A bound from hypervirial identities for a three-term power-law potential in five dimensions

(a) A particle in five dimensions has H = −∇² + V with V = 2r² − r + 2/r (ħ²/2m = 1). E₀ is its lowest energy with angular momentum ℓ = 3. Bound E₀ from below using only the relations between the moments of an eigenstate.
(b) As in (a), with V = 2r² − r + 6/r.

Bounds are rounded outwards (lower ones down, upper ones up). Gaps and percentages come from the rounded numbers as printed.

(a) Writing ψ = r³Yf(r), with Y a spherical harmonic, makes f a radial function in 11 dimensions, with ∇²f = f″ + 10f′/r and weight r¹⁰.

In an eigenstate the commutator of H with rⁿ⁺¹ d/dr averages to zero. Eliminating f′² by the equation of motion leaves E⟨rⁿ⟩ = ⟨rⁿV + rⁿ⁺¹V′/(2n + 2)⟩ − (n(n − 9)(n + 9)/(4(n + 1)))⟨rⁿ⁻²⟩. A combination of these reads E⟨w⟩ = ⟨wU⟩, and if its weight w(r) is positive then E ≥ inf U.

Here
  n = 1: E⟨r⟩ = ⟨3r³ − 5r²/4 + 3/2 + 10/r⟩
The weight w = r gives wU = 3r³ − 5r²/4 + 3/2 + 10/r, and
  r²(U − 61/6) = 3r⁴ − 5r³/4 − 61r²/6 + 3r/2 + 10 = r(r − 17/12)²(3r + 29/4) + (209/48)(r − 3/2)² + 7r/576 + 13/64 ≥ 0
so E₀ ≥ 61/6 > 10.166.

Upper bound. The mean energy of any trial state is at least E₀. The state f = e^(−a²r²/2) has ⟨rⁿ⁺²⟩/⟨rⁿ⟩ = (n + 11)/(2a²) and ⟨r⟩ = 256/(63√π·a), and kinetic energy 11a²/2. So ⟨H⟩ = 11a²/2 + 11/a² − 256/(63√π·a) + 512a/(315√π), which has a minimum near a = 1.13, and a = 7/6 gives E₀ ≤ 539/72 + 396/49 − 512/(147√π) + 256/(135√π) < 14.673.

So 10.166 ≤ E₀ ≤ 14.673, a gap of 39% of the height above the bottom of the well (11.7). Numerically (uncertified) E₀ ≈ 14.6423. On the same scale the lower bound misses it by 38%, and the upper by 0.26%.

(b) Here
  n = 1: E⟨r⟩ = ⟨3r³ − 5r²/4 + 9/2 + 10/r⟩
The weight w = r gives wU = 3r³ − 5r²/4 + 9/2 + 10/r, and
  r²(U − 73/6) = 3r⁴ − 5r³/4 − 73r²/6 + 9r/2 + 10 = (r − 3/2)²(3r² + 31r/4 + 13/3) + r/16 + 1/4 ≥ 0
so E₀ ≥ 73/6 > 12.16.

Upper bound. The state f = e^(−a²r²/2) has ⟨rⁿ⁺²⟩/⟨rⁿ⟩ = (n + 11)/(2a²) and ⟨r⟩ = 256/(63√π·a), and kinetic energy 11a²/2. So ⟨H⟩ = 11a²/2 + 11/a² − 256/(63√π·a) + 512a/(105√π), which has a minimum near a = 1.10, and a = 9/8 gives E₀ ≤ 891/128 + 704/81 − 2048/(567√π) + 192/(35√π) < 16.71.

So 12.16 ≤ E₀ ≤ 16.71, a gap of 46% of the height above the bottom of the well (10.0). Numerically (uncertified) E₀ ≈ 16.675. On the same scale the lower bound misses it by 45%, and the upper by 0.35%.